An electron in a nanocrystal of tetrahedral symmetry with 24 facets

In nm, the crystal is cut out by x + y ≤ 8 and 2x + y + z ≤ 13, with their images under permutations of x, y and z and changes of two signs. Bound the lowest eigenvalue λ of the continuum −∇² with hard walls, and the confinement energy 38.1λ/m meV for an effective mass of m = 0.13 electron masses.

Bounds are rounded outwards (lower ones down, upper ones up). Gaps, percentages and energies in meV come from the printed bounds.

facet | copies | corners | area | distance from (0, 0, 0) | copies×area/distance
x + y = 8 | 12 | (4, 4, −4), (3/2, 13/2, −3/2), (4, 4, 1), (13/2, 3/2, −3/2) | 25√2/2 | 4√2 | 75/2
2x + y + z = 13 | 12 | (13/2, −3/2, 3/2), (13/2, 3/2, −3/2), (4, 4, 1), (13/4, 13/4, 13/4), (4, 1, 4) | 69√6/8 | 13√6/6 | 621/13

The volume is 400 + 897/2 = 1697/2, and a ball of that volume has a lower level (Faber–Krahn), so λ ≥ 0.2861. A trial state that is constant on scaled copies of the surface gives λ ≤ π²Σ(area/distance)/(3×volume) ≈ π²×85.269/(3×848.50), at most 0.3307.

The section at height z or −z has the area S = 110 − 4z² for 0 ≤ z ≤ 1, 334/3 − 8z/3 − 8z²/3 for 1 ≤ z ≤ 3/2, 334/3 − 8z/3 − 8z²/3 for 3/2 ≤ z ≤ 13/4, 55 + 32z − 8z² for 13/4 ≤ z ≤ 4 and 247 − 64z + 4z² for 4 ≤ z ≤ 13/2. By Faber–Krahn in the plane it costs at least V = (2.4048255…)²π/S, so the lowest level of −f″ + Vf is a lower bound. With each slab's least V, integrate −f″ + Vf = 0.261f downwards from f(13/2) = 0:

down to z | largest S | V ≥ | −f′/f
6.4 | 1.240 | 14.6 | 10.5
6 | 7.000 | 2.59 | 2.39
5.6 | 14.04 | 1.29 | 1.46
5.2 | 22.36 | 0.812 | 1.07
4.8 | 31.96 | 0.568 | 0.837
4.4 | 42.84 | 0.424 | 0.677
4 | 55.00 | 0.330 | 0.555
3.6 | 66.52 | 0.273 | 0.458
3.2 | 75.49 | 0.240 | 0.380
2.8 | 82.96 | 0.219 | 0.315
2.4 | 89.57 | 0.202 | 0.259
2 | 95.33 | 0.190 | 0.209
1.6 | 100.2 | 0.181 | 0.163
1.2 | 104.3 | 0.174 | 0.120
0.8 | 107.4 | 0.169 | 0.079
0.4 | 109.4 | 0.166 | 0.040
0 | 110.0 | 0.165 | 0.0011

With no node and f still growing at the middle, λ ≥ 0.261. Among states even under x ↔ y and x ↔ −y, Liu's Crouzeix–Raviart bound (10138 faces) puts the first two levels above 0.276 and 0.521. Given the second, Lehmann–Goerisch turns each Ritz upper bound into a lower one, here with polynomials on 60 tetrahedra:

degree | functions | lower | upper | gap/upper | time
2 | 75 | 0.288 | 0.306 | 5.9% | 20 ms
3 | 258 | 0.29708 | 0.29804 | 0.32% | 40 ms
4 | 618 | 0.29752 | 0.29776 | 0.081% | 90 ms
6 | 2109 | 0.297648 | 0.297686 | 0.013% | 0.4 s

With 0.297648 ≤ λ ≤ 0.297686, the energy is 87.233 to 87.245 meV, of which Faber–Krahn proves 96% and the slices 88%. The lowest level that is odd under x ↔ y lies in [0.60241, 0.60328], by the same method, so it is 89.30 to 89.58 meV higher.